A particle in a polyomino of 20 squares

· · A B · · C
D E F G H I J
K L M N O P Q
R · · S · · ·
T · · · · · ·

A to T are unit squares. Bound the lowest eigenvalue λ of the continuum −∇² in the lettered region, with ψ = 0 on its walls. Which shared edges matter most to the lower bound?

Bounds are rounded outwards (lower ones down, upper ones up). Gaps, losses and percentages come from the printed bounds.

Enlarging the region lowers λ, so the enclosing 7×5 box gives λ ≥ π²(1/49 + 1/25) ≥ 0.5962. Rounding it into a disc of the same area 20 also lowers it (Faber–Krahn), so λ ≥ 2.4048²π/20 ≥ 0.9084. Along a wall-to-wall chord of length ℓ, the kinetic energy is at least π²/ℓ² per unit probability. Summed over the axis-parallel chords through a point, 1/ℓ² is 1/49 + 1/16 = 65/784 in D, G, K and N; 1/49 + 1/9 = 58/441 in F, J, M and Q; 1/49 + 1/4 = 53/196 in E, H, I, L, O and P; 1/16 + 1/4 = 5/16 in B; 1/9 + 1/4 = 13/36 in A; 1/16 + 1 = 17/16 in R, S and T; and no less in C. So λ ≥ 65π²/784 ≥ 0.8182.

The inscribed 7×2 rectangle DEFGHIJKLMNOPQ gives λ ≤ 53π²/196 ≤ 2.669. A better trial state mixes the normalized ground states of three rectangles, each extended by zero: u₁ on DEFGHIJKLMNOPQ (7×2, level 2.669), u₂ on ABFGMN (2×3, level 3.565) and u₃ on BGNS (1×4, level 10.49). Where they overlap, (∫uᵢuⱼ, ∫∇uᵢ·∇uⱼ) is (0.527, 0.685) for u₁u₂; (0.406, 0.333) for u₁u₃; (0.534, 1.65) for u₂u₃. These are rounded to the safe side, and ψ = 10u₁ + 5u₂ + u₃ has ∫ψ² ≥ 192.16 and ∫|∇ψ|² ≤ 458.175, so λ ≤ 2.385.

Hersch's method gives each shared edge its own number p, and adds p∫ψ² over that edge to the energy on one side and −p∫ψ² on the other, which changes nothing in total. Each square then separates into intervals with these Robin coefficients at their ends (∞ at walls), and λ is at least the lowest square's level. The table gives each interval's two coefficients and its ground state, with rounded constants and coordinates measured within the square, and adds up the exact levels, each rounded down.

square | x ends: ground state | y ends: ground state | level ≥
A | (∞, −0.04): sin(1.54x) | (−1.16, ∞): sinh(0.704(1−y)) | 2.386 − 0.496 = 1.890
B | (0.04, ∞): sin(1.60(1−x)) | (−1.21, ∞): sinh(0.811(1−y)) | 2.546 − 0.658 = 1.888
C | (∞, ∞): sin(πx) | (−2.84, ∞): sinh(2.82(1−y)) | 9.869 − 7.952 = 1.917
D | (∞, −1.12): sinh(0.607x) | (−0.11, ∞): sin(1.50(1−y)) | −0.369 + 2.242 = 1.873
E | (1.12, −1.03): sinh(1.02x + 1.5) | (0.23, ∞): sin(1.70(1−y)) | −1.035 + 2.906 = 1.871
F | (1.03, −0.04): cos(0.839x − 0.89) | (0.29, 1.16): cos(1.08y − 0.26) | 0.704 + 1.170 = 1.874
G | (0.04, 0.88): cos(0.850x − 0.047) | (0.25, 1.21): cos(1.07y − 0.23) | 0.722 + 1.152 = 1.874
H | (−0.88, 0.8): cosh(0.897(1−x) + 1.4) | (0.11, ∞): sin(1.64(1−y)) | −0.805 + 2.682 = 1.877
I | (−0.8, 0.86): sinh(0.785(1−x) + 1.5) | (0.01, ∞): sin(1.58(1−y)) | −0.617 + 2.487 = 1.870
J | (−0.86, ∞): sin(0.639(1−x)) | (0.06, 2.84): sin(1.22(1−y) + 0.40) | 0.408 + 1.477 = 1.885
K | (∞, −0.88): sin(0.593x) | (2.82, 0.11): sin(1.24y + 0.42) | 0.351 + 1.546 = 1.897
L | (0.88, −0.53): sinh(0.323x + 0.38) | (∞, −0.23): sin(1.41y) | −0.105 + 1.985 = 1.880
M | (0.53, −0.33): sin(0.153x + 0.28) | (∞, −0.29): sin(1.36y) | 0.023 + 1.851 = 1.874
N | (0.33, 0.66): cos(0.945x − 0.34) | (2.84, −0.25): sin(0.988y + 0.33) | 0.893 + 0.976 = 1.869
O | (−0.66, 0.82): sinh(0.602(1−x) + 0.94) | (∞, −0.11): sin(1.50y) | −0.363 + 2.242 = 1.879
P | (−0.82, 1.15): sinh(0.744(1−x) + 0.77) | (∞, −0.01): sin(1.56y) | −0.555 + 2.447 = 1.892
Q | (−1.15, ∞): sinh(0.681(1−x)) | (∞, −0.06): sin(1.53y) | −0.464 + 2.345 = 1.881
R | (∞, ∞): sin(πx) | (2.84, −2.82): sinh(2.82y + 2.8) | 9.869 − 7.952 = 1.917
S | (∞, ∞): sin(πx) | (∞, −2.84): sinh(2.82y) | 9.869 − 7.952 = 1.917
T | (∞, ∞): sin(πx) | (∞, −2.84): sinh(2.82y) | 9.869 − 7.952 = 1.917

Hence λ ≥ 1.869, set by N. Subdividing tightens this. Each row below uses the optimal p on its grid for the lower bound, and Rayleigh–Ritz with piecewise biquadratic functions for the upper one. Graded parts grow as 1:3:5:… from both ends.

parts per side | numbers p | functions | lower | upper | gap/upper | time
1 | 26 | 53 | 1.876 | 2.064 | 9.1% | 9 ms
2 equal | 132 | 265 | 1.937 | 2.042 | 5.1% | 20 ms
4 equal | 584 | 1169 | 1.983 | 2.033 | 2.5% | 60 ms
8 equal | 2448 | 4897 | 2.006 | 2.029 | 1.1% | 0.3 s
8 graded | 2448 | 4897 | 2.015 | 2.027 | 0.59% | 0.2 s
16 graded | 10016 | 20033 | 2.0234 | 2.0267 | 0.16% | 1.5 s

The certificate's 1.869 closes 86% of the gap between Faber–Krahn's 0.9084 and the upper bound 2.0267.

The undivided squares give 1.876 with optimal p. Here one edge at a time is held at p = 0, a plain Neumann cut, and the others are re-optimized.

edge | size of its best p | λ ≥ | loss
N–S | 2.85 | 1.616 | 0.260
B–G | 1.21 | 1.669 | 0.207
A–F | 1.17 | 1.686 | 0.190
E–F | 1.04 | 1.721 | 0.155
G–H | 0.88 | 1.735 | 0.141
N–O | 0.67 | 1.810 | 0.066
F–M | 0.29 | 1.846 | 0.030
G–N | 0.25 | 1.852 | 0.024
M–N | 0.32 | 1.853 | 0.023
L–M | 0.52 | 1.855 | 0.021
O–P | 0.82 | 1.855 | 0.021
H–I | 0.80 | 1.857 | 0.019
D–E | 1.12 | 1.858 | 0.018
K–L | 0.89 | 1.859 | 0.017

No other edge costs more than the last row.